The occupation of 7b₁ in 1,4-diazabicyclo[2.2.2]octane from density matrices under an energy cap

1,4-Diazabicyclo[2.2.2]octane, C₆H₁₂N₂, has the SMILES C1CN2CCN1CC2, whose order numbers its heavy atoms. The conformer taken has these (x, y, z) in Å and their images under x → −x and y → −y: C1 (1.20, −0.78, 0.69), N3 (0, 1.29, 0), C7 (0, −0.78, −1.38), H on C1 (1.20, −1.19, 1.71), H on C1 (2.08, −1.19, 0.18), H on C7 (−0.88, −1.19, −1.89). Ĥ is the Coulomb Hamiltonian of 8 electrons (54 more are frozen) in 8 orbitals: 8b₂² 5a₂² 9b₂² 11a₁² of Hartree–Fock (RHF) in 6-31G, and the span of their 4 most occupied MP2 natural virtuals. Its rounded integrals define a finite-basis problem, not the continuum one. Energies are in mEh, with totals counted from E(RHF) = −342.885 Eh. The Fock levels are 8b₂ −449, 5a₂ −449, 9b₂ −416, 11a₁ −309, 7b₁ 616, 12a₁ 618, 10b₂ 829 and 13a₁ 933. Percentages are uncertified weights of vectors in excitations i → a of the RHF determinant (only the largest are listed).

ψ is the lowest of 480 ¹A₁ states (in C₂v), and A is the occupation of 7b₁, the number of electrons in that orbital. Operators are projected on these states. Enclose ⟨A⟩ in ψ by semidefinite programs over the 334 elements of the one- and two-electron density matrices, given the electron number N, the spin S and an upper bound U on the energy. Bounds are rounded outwards. Widths are taken from the printed bounds; other table entries, intermediate steps and diagnostics use unrounded values.

The one-electron matrix of A has the rounded eigenvalues 0 (×7), 1. Filling the unrounded ones from either end with 4 pairs gives A₋ = 0 ≤ A ≤ A₊ = 2. Every state has ⟨O†O⟩ ≥ 0 for O ~ aa (D), a†a† (Q) and a†a (G), and ⟨O†O + OO†⟩ ≥ 0 for aaa (T1) and a†aa (T2). For O ~ a†a that keep its spin and spatial symmetry, the eigenstate ψ also obeys 6 Brillouin equations ⟨[Ĥ, O]⟩ = 0 (B) and, being the lowest, stability, ⟨[O†, [Ĥ, O]]⟩ ≥ 0 (St). So ⟨A⟩ lies between the extremes of A over all density matrices that pass these tests and have ⟨Ĥ⟩ ≤ U; no gap is needed. With U = −25.37, from full CI, verified dual solutions give these intervals, whose widths are in units of 0.00342, the distance from RHF's 0 to the uncertified true 0.00342:
conditions | largest block | seconds | energy ≥ | ⟨A⟩ | width
D and occupations ≤ 2 | 14 | 0.14 | −1494 | [A₋, A₊] | 580
DQ | 14 | 0.18 | −121 | [A₋, 0.23] | 67
DQG | 20 | 0.43 | −26.4 | [0.0011, 0.0080] | 2.0
DQG + B | 20 | 0.47 | −26.4 | [0.0011, 0.0080] | 2.0
DQG + T1 + T2 | 144 | 9.5 | −25.402 | [0.0029, 0.0041] | 0.35
DQG + T1 + T2 + B | 144 | 9.4 | −25.402 | [0.0029, 0.0041] | 0.35

B removes under 3% of the DQG width. It cannot raise the energy bound, since the relaxed set is closed under orbital rotations. T1 and T2 take the distance from that bound to U from 1.03 to 0.032, for which a square-root law predicts a width of 0.0069×√(0.032/1.03) ≈ 0.0012; it is 0.0012. Keeping occupations between 0 and 2, DQG + B gives [0.000, 0.016] without D, [0.000, 0.011] without Q and [A₋, 0.23] without G.

On states of this N and S, with the squares O†O sorted by O's spin, the DQG certificates read, with rounded multipliers, A − 0.0011 ⪰ 0.000834(U − Ĥ) + squares, whose mean in ψ includes 71% from singlet G, 12% from triplet G and 9.2% from triplet D; and 0.0080 − A ⪰ 0.00271(U − Ĥ) + squares, whose mean in ψ includes 61% from singlet G, 18% from triplet G and 9.0% from singlet Q. DQG's extreme one-electron density matrices (uncertified) differ most in:
element | of A | at the minimum | in ψ | at the maximum
7b₁ | 1 | 0.001 | 0.003 | 0.008
5a₂ | 0 | 1.999 | 1.997 | 1.994
11a₁ | 0 | 1.990 | 1.991 | 1.988
10b₂ | 0 | 0.010 | 0.010 | 0.011
The minimum has a violated doublet T2 condition, led by a†(10b₂) a(13a₁) a(9b₂). The maximum has a violated doublet T2 condition, led by a†(9b₂) a(9b₂) a(10b₂).

Looser caps give these intervals, beside the extremes over genuine states under the same cap:
cap U | all ¹A₁ states (uncertified) | DQG | DQG + B | DQG + B + St
none | – | [A₋, A₊] | [A₋, A₊] | [A₋, A₊]
0 (RHF) | [0.000, 0.051] | [A₋, 0.055] | [A₋, 0.055] | [A₋, 0.055]
−25.0 (CISD) | [0.0018, 0.0057] | [0.0008, 0.0090] | [0.0008, 0.0090] | [0.0008, 0.0090]
−25.37 (full CI) | [0.00311, 0.00374] | [0.0011, 0.0080] | [0.0011, 0.0080] | [0.0011, 0.0080]